Handy–Bessis bounds for the potential 2/r⁶ + 1/r⁴ + 6r + r² (three dimensions, ℓ = 3)

A particle in three dimensions has H = ½p² + V(r), with V = 2/r⁶ + 1/r⁴ + 6r + r² and ħ = m = 1. Its angular momentum is ℓ = 3. Bound the lowest level of this sector, E₀.

Bounds, including derived ones, are rounded outwards (lower ones down, upper ones up). Widths come from the printed numbers.

The reduced radial function u obeys −0.5u″ + Uu = Eu, with U = 2r⁻⁶ + r⁻⁴ + 6r⁻² + 6r + r², and vanishes at the origin faster than any power. The lowest state has no node, so μₜ = ∫rᵗu dr are the moments of a positive measure. For a test function h, (H − E)h = R with
  R = −0.5h″ + (r² + 6r + 6r⁻² + r⁻⁴ + 2r⁻⁶ − E)h.
At E = E₀, ∫Ru dr = 0. Taking h = rᵗ for any integer t gives
  μₜ₊₂ + 6μₜ₊₁ − Eμₜ − 0.5(t + 3)(t − 4)μₜ₋₂ + μₜ₋₄ + 2μₜ₋₆ = 0
With μ₀ = 1, in terms of E, μ₁, μ₋₁, μ₂, μ₋₂, μ₃, μ₋₃ and μ₋₄,
  μ₋₆ = 0.5E − 3μ₁ − 0.5μ₂ − 3μ₋₂ − 0.5μ₋₄
  μ₋₇ = −3 − 0.5μ₁ − 0.25Eμ₁ + 1.5μ₋₁ + 0.5Eμ₋₁ + 1.5μ₂ + 0.25μ₃ − 2.25μ₋₃
  μ₋₅ = 0.5Eμ₁ − 3μ₋₁ − 3μ₂ − 0.5μ₃ − 0.5μ₋₃
  μ₋₈ = −0.5 − 0.25E + 1.5μ₁ − 3μ₋₁ + 0.25μ₂ + 1.5μ₋₂ + 0.5Eμ₋₂ − 1.25μ₋₄

Their Hankel matrix must be positive, also when weighted by r. Where that fails, some h has R > 0, which the integral above forbids at E₀. At E = 15.3,
  h = r³ − 6r² + 12r − 8.46 + 2r⁻¹
  h″ = 6r − 12 + 4r⁻³
  R = r⁵ − 39.3r³ + 155.34r² − 229.36r + 111.438 + 42.4r⁻¹ − 56.76r⁻² + 24r⁻³ − 20.46r⁻⁴ + 26r⁻⁵ − 16.92r⁻⁶ + 4r⁻⁷
R is positive for r > 0, with minimum 0.047 at r ≈ 1.37. As h > 0 too, the local energy E + R/h exceeds E, and E₀ > 15.3 (Barta).
At E = 17.7,
  h = r⁴ − 10r³ + 39r² − 74r + 70.67 − 32.85r⁻¹ + 6r⁻²
  h″ = 12r² − 60r + 78 − 65.7r⁻³ + 36r⁻⁴
  R = r⁶ − 4r⁵ − 38.7r⁴ + 337r³ − 1063.63r² + 1670.97r − 1245.959 + 163.445r⁻¹ + 358.82r⁻² − 258.25r⁻³ + 166.67r⁻⁴ − 180.85r⁻⁵ + 147.34r⁻⁶ − 65.7r⁻⁷ + 12r⁻⁸
R is positive for r > 0, with minimum 0.0074 at r ≈ 2.02. Here h changes sign at r ≈ 0.835 and 2.40. Kept only where h < 0, so that hR < 0, the test function is a trial state of energy below E, so E₀ < 17.7.
The table has the best bounds found as more moments are used, each with an exactly checked h. Diagonalization guides the search for E. The interval's width is relative to the first excitation energy in this sector, E₁ − E₀ ≈ 4.94.

moments | matrix size | E₀ | width | seconds
r⁻⁵ to r³ | 5 | ≥ 13.7 | — | 0.03
r⁻⁶ to r⁴ | 6 | ≥ 13.7 | — | 0.04
r⁻⁷ to r⁵ | 7 | ≥ 15.7 | — | 0.05
r⁻⁸ to r⁶ | 8 | [15.7, 17.5] | 0.36 | 0.06
r⁻⁹ to r⁷ | 9 | [16.33, 17.3] | 0.20 | 0.07
r⁻¹¹ to r⁹ | 11 | [16.51, 16.628] | 0.024 | 0.1
r⁻¹³ to r¹¹ | 13 | [16.584, 16.5946] | 0.0021 | 0.2
r⁻¹⁵ to r¹³ | 15 | [16.5912, 16.5928] | 3.2×10⁻⁴ | 0.3
r⁻¹⁷ to r¹⁵ | 17 | [16.591941, 16.59209] | 3.0×10⁻⁵ | 0.4
r⁻²¹ to r¹⁹ | 21 | [16.5919644, 16.59196605] | 3.3×10⁻⁷ | 0.9

With moments from r⁻¹¹ to r⁹: without the matrix weighted by r, only E₀ ≥ 15.4 is found.

Let E* be the lowest level for ℓ = 4. With test functions h,
  R = −0.5h″ + (r² + 6r + 10r⁻² + r⁻⁴ + 2r⁻⁶ − E)h
  μₜ₊₂ + 6μₜ₊₁ − Eμₜ − 0.5(t + 4)(t − 5)μₜ₋₂ + μₜ₋₄ + 2μₜ₋₆ = 0
  μ₋₆ = 0.5E − 3μ₁ − 0.5μ₂ − 5μ₋₂ − 0.5μ₋₄
  μ₋₇ = −3 − 0.5μ₁ − 0.25Eμ₁ + 2.5μ₋₁ + 0.5Eμ₋₁ + 1.5μ₂ + 0.25μ₃ − 4.25μ₋₃
  μ₋₅ = 0.5Eμ₁ − 5μ₋₁ − 3μ₂ − 0.5μ₃ − 0.5μ₋₃
At E = 17.3,
  h = r³ − 7r² + 16r − 12.85 + 3.5r⁻¹
  h″ = 6r − 14 + 7r⁻³
  R = r⁵ − r⁴ − 43.3r³ + 204.25r² − 343.4r + 180.305 + 100.45r⁻¹ − 135.5r⁻² + 49.5r⁻³ − 26.85r⁻⁴ + 35.5r⁻⁵ − 25.7r⁻⁶ + 7r⁻⁷
R is positive for r > 0, with minimum 0.078 at r ≈ 1.46. Also h > 0, so E* > 17.3.
At E = 20,
  h = r⁴ − 11r³ + 47r² − 97.5r + 101.9 − 52r⁻¹ + 10.5r⁻²
  h″ = 12r² − 66r + 94 − 104r⁻³ + 63r⁻⁴
  R = r⁶ − 5r⁵ − 39r⁴ + 404.5r³ − 1419.1r² + 2432.4r − 1915.5 + 117r⁻¹ + 858r⁻² − 587.5r⁻³ + 269.4r⁻⁴ − 247r⁻⁵ + 214.3r⁻⁶ − 104r⁻⁷ + 21r⁻⁸
R is positive for r > 0, with minimum 0.050 at r ≈ 2.19. Here h changes sign at r ≈ 0.931 and 2.55, so E* < 20.
Moments from r⁻²¹ to r¹⁹ put E* in [18.5354169, 18.53541926], and E* − E₀ in [1.94345085, 1.94345486].